An image state above a dielectric film in a pressing field

A film of thickness d = 50 and permittivity 1.5 lies on a metal, so v = 0.05/z + 0.24Σ (−0.2)ⁿ⁻¹/(z + 50n) over n ≥ 1. In atomic units H = −½ d²/dz² + V on the continuum z > 0, with a hard wall at 0 and V = −v + 0.0002z. Enclose E, the third level.

Bounds are rounded outwards (lower ones down, upper ones up), and coefficients so as to raise the parabola. Gaps and percentages come from the printed numbers.

Near 0, v ≈ 0.05/z + 0.004376, and far out v ≈ 0.25/z − (25/3)/z². Since V ≥ −0.25/z, the Coulomb level with two nodes, n = 3, gives E ≥ −0.25²/(2·3²) = −1/288. V is concave in z², so it lies below the parabola 0.000674 + 0.000002484z² that touches at z = 49. Its frequency is ω = √0.000004968, so E ≤ 0.000674 + 5.5ω ≤ 0.012933.

Some values, each from the unrounded v:
z | z·v | V | parabola
1 | 0.0543 | −0.0541 | 6.76e-4
5 | 0.0698 | −0.0130 | 7.36e-4
10 | 0.0862 | −0.00662 | 9.22e-4
20 | 0.112 | −0.00158 | 0.00167
30 | 0.130 | 0.00166 | 0.00291
50 | 0.156 | 0.00688 | 0.00688
70 | 0.173 | 0.0115 | 0.0128
100 | 0.189 | 0.0181 | 0.0255
200 | 0.215 | 0.0389 | 0.100

Temple's E ≥ ⟨H⟩ − variance/(ρ − ⟨H⟩) needs a floor ρ under all but three levels. Counting nodes in a staircase below V gives ρ = 0.01458.

Lehmann's and Ritz's bounds from z (1 + (α − 0.05)z)exp(−αz), with a geometric sequence of α chosen afresh in each row. The moments (uncertified) are Ritz's, and the variance is that of the mixture with the highest Temple bound. Gaps are relative to the last ⟨v⟩.
functions | first α | ratio | ⟨z⟩ | ⟨v⟩ | variance | lower | upper | gap/⟨v⟩ | seconds, given the α
3 | 0.076 | 1.2 | 59.0 | 0.00378 | 8.5e-6 | 0.0087 | 0.0121 | 0.79 | 0.03
4 | 0.1 | 1.2 | 47.5 | 0.00430 | 3.2e-6 | 0.01019 | 0.01107 | 0.21 | 0.03
5 | 0.1 | 1.2 | 48.7 | 0.00419 | 1.5e-6 | 0.01068 | 0.01106 | 0.089 | 0.03
7 | 0.09 | 1.2 | 45.7 | 0.00429 | 1.7e-7 | 0.010804 | 0.010842 | 0.0089 | 0.04
10 | 0.06 | 1.2 | 45.5 | 0.00429 | 2.0e-8 | 0.0108300 | 0.0108334 | 7.9e-4 | 0.05
14 | 0.05 | 1.2 | 45.5 | 0.00429 | 6.2e-9 | 0.01083225 | 0.01083288 | 1.5e-4 | 0.06
19 | 0.03 | 1.2 | 45.5 | 0.00429 | 1.2e-10 | 0.010832760 | 0.010832787 | 6.3e-6 | 0.09

So 0.010832760 ≤ E ≤ 0.010832787. Half of the variance comes from z < 55 with three functions, and from z < 110 with 19. Relative to ⟨v⟩, the earlier lower bound falls short of the best upper one by 333% (Coulomb).

Varying d:
d | parabola | lower | upper
17.5 | 0.011962 | 0.0092970 | 0.0092975
35 | 0.012573 | 0.0103335 | 0.0103343
50 | 0.012933 | 0.0108327 | 0.0108328
70 | 0.013275 | 0.0112640 | 0.0112647
140 | 0.01392 | 0.0119978 | 0.0119984